Choosing N-representability conditions beyond P, Q and G: 8 electrons in 8 orbitals of malonaldehyde enol

Malonaldehyde enol (C₃H₄O₂, SMILES O=C/C=C\O, with its heavy atoms numbered from the left). Bond lengths in Å: O1–C2 1.21; C3–C4 1.34; C4–H8 1.08. We keep 8 electrons in 8 atom-centred combinations of RHF/6-31G orbitals, and freeze the other 30. They are 1 = sp(C3→C4), 2 = sp(C4→C3), 3 = sp(C4→H8), 4 = s(H8), 5 = p(O1), 6 = p(C2), 7 = p(C3), 8 = p(C4).

H = Σ h_pq E_pq + ½ Σ (pq|rs)(E_pq E_rs − δ_qr E_ps), where E_pq = a_p†a_q + b_p†b_q, and a and b annihilate up and down electrons. Our bounds are for this finite model, defined by these rounded integrals, with h_pq = h_qp, (pq|rs) = (qp|rs) = (rs|pq) and all others zero. Repulsion integrals under 4 were replaced by their mean field. All energies are in millihartree.
h11 = −3115, h22 = −3354, h33 = −3217, h44 = −2354, h55 = −2048, h66 = −2168, h77 = −2752, h88 = −2954, h12 = −643, h13 = 9, h14 = −68, h23 = −108, h24 = −89, h34 = −401, h56 = −155, h57 = 3, h58 = 4, h67 = −103, h68 = 8, h78 = −134
(11|11) = 839, (11|22) = 551, (11|33) = 402, (11|44) = 266, (11|55) = 200, (11|66) = 301, (11|77) = 620, (11|88) = 405, (22|22) = 849, (22|33) = 660, (22|44) = 369, (22|55) = 159, (22|66) = 230, (22|77) = 405, (22|88) = 629, (33|33) = 829, (33|44) = 503, (33|55) = 138, (33|66) = 191, (33|77) = 316, (33|88) = 623, (44|44) = 816, (44|55) = 115, (44|66) = 147, (44|77) = 229, (44|88) = 377, (55|55) = 815, (55|66) = 369, (55|77) = 211, (55|88) = 143, (66|66) = 646, (66|77) = 313, (66|88) = 201, (77|77) = 608, (77|88) = 330, (88|88) = 617
(12|12) = 15, (13|13) = 10, (17|17) = 73, (18|18) = 4, (23|23) = 61, (24|24) = 8, (28|28) = 79, (34|34) = 14, (38|38) = 71, (48|48) = 4, (56|56) = 5, (67|67) = 4, (78|78) = 6
(11|12) = 20, (11|13) = −42, (11|14) = −8, (11|23) = 6, (11|24) = 21, (11|34) = −10, (11|56) = −5, (11|57) = 7, (11|67) = −12, (22|12) = 23, (22|14) = −4, (22|24) = 33, (22|34) = −26, (22|67) = −5, (33|12) = −8, (33|13) = 32, (33|23) = 21, (33|24) = 8, (33|78) = −15, (44|13) = 20, (44|23) = 19, (44|24) = −31, (44|34) = 26, (44|78) = −5, (55|13) = −7, (55|24) = 4, (55|56) = −16, (55|57) = 7, (55|67) = −6, (66|13) = −14, (66|23) = −5, (66|24) = 8, (66|34) = −4, (66|56) = −8, (66|67) = −10, (77|13) = −28, (77|14) = −5, (77|23) = 8, (77|24) = 14, (77|34) = −5, (77|56) = −4, (77|57) = 6, (77|67) = −7, (77|78) = −6, (88|13) = 15, (88|23) = 8, (88|24) = 17, (88|34) = −12, (88|78) = −9
(12|13) = −4, (12|78) = 6, (16|17) = −5, (17|18) = 7, (17|27) = 5, (17|28) = 24, (17|37) = −6, (17|38) = 8, (18|28) = 7, (18|38) = 6, (23|24) = −9, (23|34) = 7, (24|34) = −4, (27|28) = 7, (28|37) = −4, (28|38) = 39, (28|48) = 4, (37|38) = −5

How cheaply can we bound the energy E of the lowest singlet to within 1? The variational 2-RDM (two-electron reduced density matrix) lower bound, or bootstrap, is a semidefinite program. Its unknowns are the one- and two-body moments (expectation values), and it minimizes ⟨H⟩ under conditions that the true state meets. The moments that it finds, the minimizer, need not be those of any state. They can be taken real, and averaged over spin rotations and the changes of orbitals' signs that leave H unchanged. We start with the sum rules ⟨N⟩ = 8, ⟨E_pq N⟩ = 8⟨E_pq⟩ and ⟨S²⟩ = 0, and with ⟨O†O⟩ ≥ 0 for every O that removes two electrons (the P condition), adds two (Q) or moves one (G). At each step we try further conditions, going on to larger ones, up to a limit, if none gains much. We shortlist them by their results, and from that list keep the cheapest that meets the target, or else the cheapest that gains at least two thirds as much as the best.

For orbital 1, say, α1 = a1†a1, β1 = b1†b1, α1′ = 1 − α1, n1 = E11, q1 = n1 − 1, S1 is its spin, and s1 projects on single occupation. A configuration lists the number of electrons in each orbital. The upper bound comes from a trial state, here the lowest singlet eigenvector, at −15079.23. Its main configurations, with their weights rounded down, are 11111111 12.7%, 11201111 5.9%, 11112011 5.3%, 02111111 5.0%, 20111111 4.9%, 11111120 4.0%. Numbers are computed in floating point unless they are called proved. Proved bounds are rounded outwards. Unproved energies and gains can be off by 1 in their last digit, as we round them so that they add up. Working uses the printed numbers, an expectation value given without working uses the unrounded moments, and a 0 may be a small number rounded.

Step 1. P, Q and G give −15088.60, which leaves a gap of 9.37. We show a few of the moments, rounded, in units of 10⁻⁴. We mostly pick ones that differ a lot from the trial state's, or that a test below depends on.
moment | meaning | trial state | minimizer
q6q7 | excess electrons in p(C2) times excess electrons in p(C3) | −713 | −772
S5·S7 | spin correlation of p(O1) and p(C3) | 228 | 420
S5·S8 | spin correlation of p(O1) and p(C4) | −640 | −920
S6·S7 | spin correlation of p(C2) and p(C3) | −562 | −899
S6·S8 | spin correlation of p(C2) and p(C4) | 203 | 399
E32 | an electron from sp(C4→C3) to sp(C4→H8) | −309 | −297
E76 | an electron from p(C2) to p(C3) | 3083 | 3301
Against the trial state, the minimizer changes the terms of H that move no electrons by −13.9. Among the others, it saves most on moving an electron from p(C2) to p(C3) (−5.9).

Erdahl's T1 condition is ⟨O†O + OO†⟩ ≥ 0 for any sum O of products of three annihilators. The three-body terms cancel. T2 is like T1, but for products of a creator followed by two annihilators. The negative eigenvalues of the whole T1 matrix, over spin orbitals, add up to −3063 in those units, with most weight on products of the orbitals 348 (4%), 567 (4%), 568 (3%) and 678 (3%). Those of T2 add up to −14415, led by 8†56 (2%), 7†56 (2%), 6†56 (1%) and 8†78 (1%).

To find the numbered tests, we scan thousands of simple inequalities at the minimizer, and pick a few that it breaks, favouring short ones with a large estimated gain. For contrast, we sometimes add one that it meets.

(1) X = α5 + α6 + α7 − 1 takes integer values, so X(X − 1) ≥ 0.
⟨½X(X − 1)⟩ = ⟨1 − α5 − α6 − α7 + α5α6 + α5α7 + α6α7⟩ = 10000 − 6242 − 4124 − 5408 + 462 + 3530 + 1773 = −9, which is impossible. The trial state gives 0.2.

T2′ extends T2 by letting each of its two squares add its own single annihilators, on any of the same orbitals, to O. Braces limit O to some orbitals. Three sets in braces give the orbitals for each of O's three factors. Doublet or quartet limits O to that spin. We can ask that a few orbitals have a positive reduced density matrix, with only the electron numbers and spins that the other orbitals can complete. Its higher moments are new unknowns, shared with any other condition on those orbitals. Occupation probabilities are only the diagonal of a density matrix: each pattern of up and down electrons on the orbitals gets a nonnegative probability.
A condition's cost is its number of Lagrange multipliers: one for an equation or inequality, and r(r + 1)/2 for each spin block with r rows, which makes 6304 for P, Q and G. Its least eigenvalue is that of its matrix at the current minimizer, in the moments' units, with a row for each distinct product of operators. Its gain is the rise in the bound when we add it and solve again. A density matrix has a row for each allowed state. Higher moments are chosen to make the least eigenvalue as large as possible, even where kept conditions share them.
To search for good orbitals for a type of condition, we estimate the gains of many choices, solve with up to three of the most promising, and list the best. Other candidates may just take the orbitals of a numbered test. In all we solve with 13 conditions, and list 8.
condition | cost | least eigenvalue | gain
(1) alone | 1 | – | 0.16
density matrix of {5,6,7} | 105 | −4.2 | 1.72
occupation probabilities of {2,3,4,8} | 136 | −0.04 | 0.02
quartet T2 on {5,6,7}†{5,7,8}{6,7,8} | 171 | −47 | 1.33
T1 on {5,6,7,8} | 220 | −64 | 2.04
T2 on {6,7,8}†{5,7}{6,7} | 276 | −32 | 0.67
T1 on {3,5,6}{4,5,7}{3,6,7,8} | 1396 | −54 | 2.33
T2′ on {5,6,7}†{5,6,7}{5,6,8} | 1446 | −84 | 1.81
We keep the density matrix of {5,6,7}, and the gap falls to 7.65.

Step 2.
moment | meaning | trial state | minimizer
q5q8 | excess electrons in p(O1) times excess electrons in p(C4) | −603 | −646
S3·S4 | spin correlation of sp(C4→H8) and s(H8) | −4296 | −4376
S5·S8 | spin correlation of p(O1) and p(C4) | −640 | −808
S6·S7 | spin correlation of p(C2) and p(C3) | −562 | −700
E76 | an electron from p(C2) to p(C3) | 3083 | 3196

The negative eigenvalues of T1 add up to −2431, led by 348 (6%), 127 (4%), 347 (3%) and 128 (3%). Those of T2 add up to −11236, led by 7†34 (2%), 8†34 (2%), 8†78 (1%) and 3†34 (1%).

(2) The spin of sp(C4→H8) can couple to s(H8) only while that holds one electron, and S3·S4 is −¾ in a singlet and ¼ in a triplet. So S3·S4 ≥ −¾ s4.
⟨¾ s4 + S3·S4⟩ = ¾(5845) + (−4376) = 7.75, so it holds. The trial state gives 20.4.

(3) X = α5 + α6 + α8 − 1 takes integer values, so X(X − 1) ≥ 0.
⟨½X(X − 1)⟩ = ⟨1 − α5 − α6 − α8 + α5α6 + α5α8 + α6α8⟩ = 10000 − 6239 − 4099 − 4252 + 431 + 2315 + 1838 = −6, which is impossible. The trial state gives 1.

(4) This tests the amplitude for moving two electrons from sp(C3→C4) and p(C3) to s(H8) and p(C4) with the T1 operators u = a3a4b8, v = a1a3b7 and w = a3b4a8, writing (u,v) for ⟨u†v + vu†⟩.
(u,u) = ⟨α3α4β8 + α3′α4′β8′⟩ = ⟨1 − α3 − α4 − β8 + α3α4 + α3β8 + α4β8⟩ = 10000 − 5720 − 4283 − 4252 + 7 + 2297 + 1954 = 3
(v,v) = ⟨α1α3β7 + α1′α3′β7′⟩ = ⟨1 − α1 − α3 − β7 + α1α3 + α1β7 + α3β7⟩ = 10000 − 4890 − 5720 − 5412 + 2806 + 2410 + 3194 = 2388
(w,w) = ⟨α3β4α8 + α3′β4′α8′⟩ = ⟨1 − α3 − β4 − α8 + α3β4 + α3α8 + β4α8⟩ = 10000 − 5720 − 4283 − 4252 + 2924 + 2469 + 1954 = 3092
(u,v) = ⟨−a4†b8†b7a1⟩ = −142
(u,w) = ⟨−a4†b8†b4a8⟩ = −171
(v,w) = ⟨a8†b4†b7a1⟩ = 44
For O = 16u + v + w, (O,O) = 256(3) + 2388 + 3092 + 32(−142) + 32(−171) + 2(44) = −3680, which is impossible. The trial state gives 1933. Mixing in 3680/5613 ≈ 66% of the trial state would repair it, so alone it can close at most that much of the gap.

We solve with 16 conditions, and list 11.
condition | cost | least eigenvalue | gain
(3) alone | 1 | – | 0.05
(4) alone | 1 | – | 0.37
(4) with any coefficients | 6 | −15 | 0.40
density matrix of {5,6,8} | 105 | −2.7 | 0.14
occupation probabilities of {2,3,4,8} | 136 | 0.05 | 0.00
T1 on {2,3,4,8} | 220 | −31 | 1.03
T2′ on {1,2,3,4,8}†{3,4}{3,8} | 1155 | −42 | 0.96
T2 on {2,3,7,8}†{3,4}{1,4,8} | 1200 | −42 | 1.20
T1 on {1,2,4}{1,4,8}{2,3,7,8} | 1217 | −38 | 2.29
quartet T2 on {1,2,3,7,8}†{1,2,3,4}{2,3,4,8} | 1275 | −33 | 1.84
T1 on {3,5,6}{4,5,7}{3,6,7,8} | 1396 | −42 | 0.72
We keep T1 on {1,2,4}{1,4,8}{2,3,7,8}, and the gap falls to 5.36.

Step 3.
moment | meaning | trial state | minimizer
S3·S4 | spin correlation of sp(C4→H8) and s(H8) | −4296 | −4331
S5·S8 | spin correlation of p(O1) and p(C4) | −640 | −758
S6·S7 | spin correlation of p(C2) and p(C3) | −562 | −682
E76 | an electron from p(C2) to p(C3) | 3083 | 3192
E35E63 | electrons from p(O1) to sp(C4→H8) and from sp(C4→H8) to p(C2) | −4851 | −4788

The negative eigenvalues of T1 add up to −2119, led by 126 (5%), 345 (4%), 346 (3%) and 347 (3%). Those of T2 add up to −9009, led by 8†78 (1%), 7†78 (1%), 8†56 (1%) and 6†78 (1%).

(5) This tests the amplitude for moving an electron from p(O1) to p(C2) with the T1 operators u = a3a4a5, v = a3a4a6 and w = a3a4a7.
(u,u) = ⟨α3α4α5 + α3′α4′α5′⟩ = ⟨1 − α3 − α4 − α5 + α3α4 + α3α5 + α4α5⟩ = 2
(v,v) = ⟨α3α4α6 + α3′α4′α6′⟩ = ⟨1 − α3 − α4 − α6 + α3α4 + α3α6 + α4α6⟩ = 13
(w,w) = ⟨α3α4α7 + α3′α4′α7′⟩ = ⟨1 − α3 − α4 − α7 + α3α4 + α3α7 + α4α7⟩ = 14
(u,v) = ⟨−a6†a5 + a6†a5α3 + a6†a5α4⟩ = −23
(u,w) = ⟨−a7†a5 + a7†a5α3 + a7†a5α4⟩ = −3
(v,w) = ⟨−a7†a6 + a7†a6α3 + a7†a6α4⟩ = −10
For O = 2u + 2v + w, (O,O) = 4(2) + 4(13) + 14 + 8(−23) + 4(−3) + 4(−10) = −162, which is impossible. The trial state gives 110. So alone it can close at most 162/272 ≈ 60% of the gap.

The Brillouin conditions are ⟨[H, E_pq]⟩ = 0, which holds in any eigenstate.
We solve with 22 conditions, and list 12. From a long list like this one we also drop some at random, but never the best of all.
condition | cost | least eigenvalue | gain
(5) alone | 1 | – | 0.05
(5) with any coefficients | 6 | −19 | 0.05
Brillouin conditions | 28 | – | 0.00
quartet T2 on {5,6,7,8} | 300 | −30 | 0.27
T1 on {1,2,3,4,8} | 875 | −15 | 0.43
density matrix of {2,3,4,8} | 945 | −0.26 | 0.77
T2′ on {5,6,7,8}†{2,4}{3,4} | 981 | −31 | 0.41
quartet T2 on {1,2,3,7,8}†{1,2,3,4}{2,3,4,8} | 1275 | −17 | 0.33
T2 on {5,6,7,8}†{6,7}{5,6,7,8} | 1386 | −36 | 0.27
T1 on {1,2,3,4,7,8} | 2695 | −24 | 1.20
quartet T2 on {4,5,6,7,8}†{1,5,6,7,8}{2,5,6,7,8} | 2850 | −31 | 0.56
T2 on {1,2,3,4,6,7,8}†{3}{2,3,4,6,7,8} | 3633 | −27 | 0.59
We keep T1 on {1,2,3,4,7,8}, and the gap falls to 4.16.

Step 4.
moment | meaning | trial state | minimizer
S5·S8 | spin correlation of p(O1) and p(C4) | −640 | −752
S6·S7 | spin correlation of p(C2) and p(C3) | −562 | −669
E76 | an electron from p(C2) to p(C3) | 3083 | 3197
E65q4 | an electron from p(O1) to p(C2), times excess electrons in s(H8) | −1196 | −1246
E35E63 | electrons from p(O1) to sp(C4→H8) and from sp(C4→H8) to p(C2) | −4851 | −4777
Against the trial state, the minimizer changes the terms of H that move no electrons by −5.2. Among the others, it saves most on moving an electron from p(C2) to p(C3) (−3.2).

The negative eigenvalues of T1 add up to −1734, led by 345 (7%), 126 (5%), 346 (4%) and 125 (3%). Those of T2 add up to −7448, led by 8†78 (2%), 8†56 (1%), 7†78 (1%) and 6†34 (1%).

(6) This tests the amplitude for moving an electron from p(O1) to p(C2) with the T1 operators u = a3a4a5, v = a3a4a6 and w = a5a6a7.
(u,u) = ⟨α3α4α5 + α3′α4′α5′⟩ = ⟨1 − α3 − α4 − α5 + α3α4 + α3α5 + α4α5⟩ = 5
(v,v) = ⟨α3α4α6 + α3′α4′α6′⟩ = ⟨1 − α3 − α4 − α6 + α3α4 + α3α6 + α4α6⟩ = 14
(w,w) = ⟨α5α6α7 + α5′α6′α7′⟩ = ⟨1 − α5 − α6 − α7 + α5α6 + α5α7 + α6α7⟩ = 0
(u,v) = ⟨−a6†a5 + a6†a5α3 + a6†a5α4⟩ = −26
(u,w) = ⟨a6†a7†a4a3⟩ = 7
(v,w) = ⟨−a5†a7†a4a3⟩ = 2
For O = 2u + 2v − w, (O,O) = 4(5) + 4(14) + 0 + 8(−26) − 4(7) − 4(2) = −168, which is impossible. The trial state gives 99.

We solve with 13 conditions, and list 11.
condition | cost | least eigenvalue | gain
(6) with any coefficients | 6 | −19 | 0.05
Brillouin conditions | 28 | – | 0.01
T1 on {3,5}{4,7}{5,6} | 126 | −19 | 0.05
density matrix of {2,3,4,8} | 945 | −0.16 | 0.36
density matrices of {1,2,3,7} and {5,6,7,8} | 1890 | −1.1 | 0.91
T1 on {1,2,6,7,8}{2,5,6,7,8}{2,5,6,7,8} | 2355 | −32 | 0.87
T1 on {1,2,5,6,7,8} | 2695 | −32 | 0.89
T2′ on {5,6,7,8} | 2928 | −57 | 0.44
T1 on {1,2,3,4,6,7,8} | 6958 | −27 | 1.69
quartet T2 on {2,3,5,6,7,8}†{1,3,5,6,7,8}{2,3,5,6,7,8} | 8001 | −37 | 1.06
T1 on {2,6,7,8}{1,4,6,7,8}{2,3,4,5,7,8} | 9051 | −39 | 1.78
We keep T1 on {1,2,3,4,6,7,8}, and the gap falls to 2.47.

Step 5.
moment | meaning | trial state | minimizer
q6q7 | excess electrons in p(C2) times excess electrons in p(C3) | −713 | −767
S3·S6 | spin correlation of sp(C4→H8) and p(C2) | 11 | −44
S4·S6 | spin correlation of s(H8) and p(C2) | −11 | 42
S6·S7 | spin correlation of p(C2) and p(C3) | −562 | −629
E76 | an electron from p(C2) to p(C3) | 3083 | 3152

The negative eigenvalues of T1 add up to −911, led by 345 (10%), 567 (6%), 568 (6%) and 678 (5%). Those of T2 add up to −4050, led by 6†56 (2%), 8†56 (2%), 5†56 (2%) and 5†78 (2%).

(7) This tests the amplitude for moving an electron from p(O1) to p(C4) with the T1 operators u = a5a6a7 and v = a6a7a8.
(u,u) = ⟨α5α6α7 + α5′α6′α7′⟩ = ⟨1 − α5 − α6 − α7 + α5α6 + α5α7 + α6α7⟩ = 0
(v,v) = ⟨α6α7α8 + α6′α7′α8′⟩ = ⟨1 − α6 − α7 − α8 + α6α7 + α6α8 + α7α8⟩ = 13
(u,v) = ⟨−a8†a5 + a8†a5α6 + a8†a5α7⟩ = 17
For O = 2u − v, (O,O) = 4(0) + 13 − 4(17) = −55, which is impossible. The trial state gives 13.2.

We solve with 10 conditions, and list 9.
condition | cost | least eigenvalue | gain
T1 on {6}{7}{5,8} | 13 | −11 | 0.02
Brillouin conditions | 28 | – | 0.00
T1 on {1,2,4,5,6,7,8} | 6958 | −32 | 0.46
T2 on {5,6,7,8}†{3,5,6,8}{4,5,6,7} | 7706 | −30 | 0.28
quartet T2 on {2,3,5,6,7,8}†{2,4,5,6,7,8}{3,4,5,6,7,8} | 8001 | −25 | 0.33
T1 on {2,6,7,8}{1,4,6,7,8}{2,3,4,5,7,8} | 9051 | −29 | 0.45
all of T1 | 15792 | −37 | 0.80
T2 on {2,3,5,6,7,8}†{3,6,7,8}{4,5,6,7,8} | 20961 | −40 | 0.37
quartet T2 | 25200 | −33 | 0.89
We keep all of T1, and the gap falls to 1.67.

Step 6.
moment | meaning | trial state | minimizer
S3·S6 | spin correlation of sp(C4→H8) and p(C2) | 11 | −34
S4·S5 | spin correlation of s(H8) and p(O1) | 29 | −11
S4·S6 | spin correlation of s(H8) and p(C2) | −11 | 37
E32 | an electron from sp(C4→C3) to sp(C4→H8) | −309 | −297
E76 | an electron from p(C2) to p(C3) | 3083 | 3119

The negative eigenvalues of T2 add up to −554, led by 5†56 (4%), 6†56 (3%), 6†55 (3%) and 3†34 (3%).

We solve with 6 conditions, and list 5.
condition | cost | least eigenvalue | gain
occupation probabilities of {5,6,7,8} | 136 | 0 | 0.00
density matrices of {2,3,4,8} and {5,6,7,8} | 1890 | −0.08 | 0.12
T2′ on {1,2,3,4,8}†{2,3,4}{1,2,3,4} | 4120 | −0.36 | 0.00
T2 on {1,2,3,4,7,8}†{1,2,3,4}{1,2,3,4,7,8} | 22098 | −2.8 | 0.05
quartet T2 | 25200 | −4.8 | 0.25
We keep quartet T2, and the gap falls to 1.42.

In one more step we solve with 1 condition, but find none that narrows the gap, so we stop.

These six additions cost 51967, and fall short of the target. Leaving out each addition in turn would lose 0.09, 0.00, 0.00, 0.00, 0.16 and 0.25. For comparison, P, Q and G would leave 1.81 with all of T1 at a cost of 15792, or 0.16 with all of T2′ at a cost of 164856.

For the conditions that we kept, the Lagrange multipliers write H as a constant plus terms with nonnegative expectation values (a sum-of-squares certificate, too long to print). Rounding them and the trial state, checking in exact arithmetic and rounding the result outwards proves −15080.65 ≤ E ≤ −15079.22.
Evaluating the certificate in the trial state shows where the remaining gap is, rounded so as to add up: 0.07 in P, 0.05 in Q, 0.53 in G, 0.03 in the density matrix of {5,6,7}, 0.42 in all of T1 and 0.32 in quartet T2. The other conditions have under 0.01 each.